Lowest level of an undecomino with free, attractive and repulsive walls

· A B ·
C D E ·
F G H I
J K · ·

In the union of these 11 unit squares, a particle has the energy ∫|∇ψ|² + ∮αψ², so that ∂ψ/∂n + αψ = 0 on the boundary. Here α = 2 along the left of CFJ and the right of I; α = −0.5 along the top of C, the bottom of HI and the top of I; and α = 0 (free, or Neumann) on every other wall. Bound the lowest eigenvalue λ, in the continuum, and decide its sign. How does λ respond to a change of one wall?

Bounds are rounded outwards (lower ones down, upper ones up). Gaps come from the printed numbers.

A constant ψ gives λ ≤ (2×4 − 0.5×4)/11 = 6/11. Along a straight run of squares, the energy per unit probability is at least the lowest level of an interval with the same length and end coefficients.

direction | runs | length | α at the ends | level ≥
along x | AB | 2 | 0, 0 | 0
along x | CDE | 3 | 0, 2 | 0.2023
along x | FGHI | 4 | 2, 2 | 0.3997
along x | JK | 2 | 0, 2 | 0.3997
along y | ADGK | 4 | 0, 0 | 0
along y | BEH, CFJ | 3 | −0.5, 0 | −0.2923
along y | I | 1 | −0.5, −0.5 | −1.0892

No square's two runs are cheaper than I's, so slicing gives λ ≥ −0.6895.

From above, try a piecewise bilinear ψ with these corner values:

 · 13 14 14  ·
 5 12 13 14  ·
 3  9 13 14  7
 3  8 13 17  7
 3  8  9  ·  ·

Summed over A to K, ∫|∇ψ|² = (12 + 4 + 292 + 60 + 6 + 184 + 124 + 60 + 456 + 150 + 94)/6 = 721/3 and ∫ψ² = (6090 + 6808 + 2038 + 4998 + 6564 + 1282 + 4222 + 7338 + 4782 + 1164 + 3292)/36 = 24289/18. The integral of ψ² is 1708/3 where α = −0.5 and 250/3 where α = 2. So λ ≤ 2202/24289 ≤ 0.09066.

Hersch's method gives each shared edge its own number p, and adds p∫ψ² over that edge to the energy on one side and −p∫ψ² on the other, which changes nothing in total. Each square then separates into intervals with these Robin coefficients at their ends (α at walls), and λ is at least the lowest square's level. The table gives each interval's two coefficients and its ground state, with rounded constants and coordinates measured within the square, and adds up the exact levels, each rounded down.

square | x ends: ground state | y ends: ground state | level ≥
A | (0, −0.072): cosh(0.272x) | (0.113, 0): cos(0.330(1−y)) | −0.0738 + 0.1088 = 0.0350
B | (0.072, 0): cos(0.265(1−x)) | (−0.035, 0): cosh(0.188(1−y)) | 0.0703 − 0.0355 = 0.0348
C | (2, −0.425): sin(0.686x + 0.33) | (0.211, −0.5): cosh(0.660y + 0.33) | 0.4700 − 0.4353 = 0.0347
D | (0.425, −0.169): cos(0.412x − 0.80) | (−0.018, −0.113): cosh(0.367y − 0.049) | 0.1695 − 0.1349 = 0.0346
E | (0.169, 0): cos(0.400(1−x)) | (−0.15, 0.035): cosh(0.354(1−y) + 0.099) | 0.1598 − 0.1251 = 0.0347
F | (2, −0.592): sin(0.390x + 0.19) | (0.124, −0.211): cosh(0.341y + 0.38) | 0.1519 − 0.1166 = 0.0353
G | (0.592, −0.582): sinh(0.577x + 2.2) | (0.395, 0.018): cos(0.607y − 0.58) | −0.3335 + 0.3681 = 0.0346
H | (0.582, 0.025): cos(0.717x − 0.68) | (−0.5, 0.15): cosh(0.692(1−y) + 0.22) | 0.5138 − 0.4792 = 0.0346
I | (−0.025, 2): sin(1.06(1−x) + 0.49) | (−0.5, −0.5): cosh(1.04y − 0.52) | 1.1233 − 1.0892 = 0.0341
J | (2, −0.586): sin(0.405x + 0.20) | (0, −0.124): cosh(0.360y) | 0.1638 − 0.1293 = 0.0345
K | (0.586, 0): cos(0.698(1−x)) | (0, −0.395): cosh(0.673y) | 0.4875 − 0.4530 = 0.0345

Hence λ ≥ 0.0341, set by I. Subdividing tightens this. Each row below uses the optimal p on its grid for the lower bound, and Rayleigh–Ritz with piecewise biquadratic functions for the upper one. The best trial state's kinetic energy is 0.228. Graded parts grow as 1:3:5:… from both ends.

parts per side | numbers p | functions | lower | upper | gap/kinetic energy | time
1 | 14 | 61 | 0.0347 | 0.0520 | 7.6% | 10 ms
2 equal | 72 | 209 | 0.0436 | 0.0502 | 2.9% | 30 ms
4 graded | 320 | 769 | 0.0474 | 0.0493 | 0.83% | 50 ms
8 graded | 1344 | 2945 | 0.04865 | 0.04913 | 0.21% | 0.1 s
16 graded | 5504 | 11521 | 0.04897 | 0.04910 | 0.057% | 0.4 s

The attraction is too weak to pull λ below zero, which the printed certificate is the first to prove.

With a single wall changed, the same two methods give these enclosures of λ, for seven of the ten walls.

wall | α | lower | upper
left of CFJ | 2 → 0 | −0.1231 | −0.1228
right of I | 2 → 0 | −0.4343 | −0.4333
bottom of HI | −0.5 → 0 | 0.1687 | 0.1688
top of C | −0.5 → 0 | 0.06812 | 0.06837
top of I | −0.5 → 0 | 0.1011 | 0.1014
right of K | 0 → ∞ | 0.1577 | 0.1660
right of BE | 0 → ∞ | 0.424 | 0.437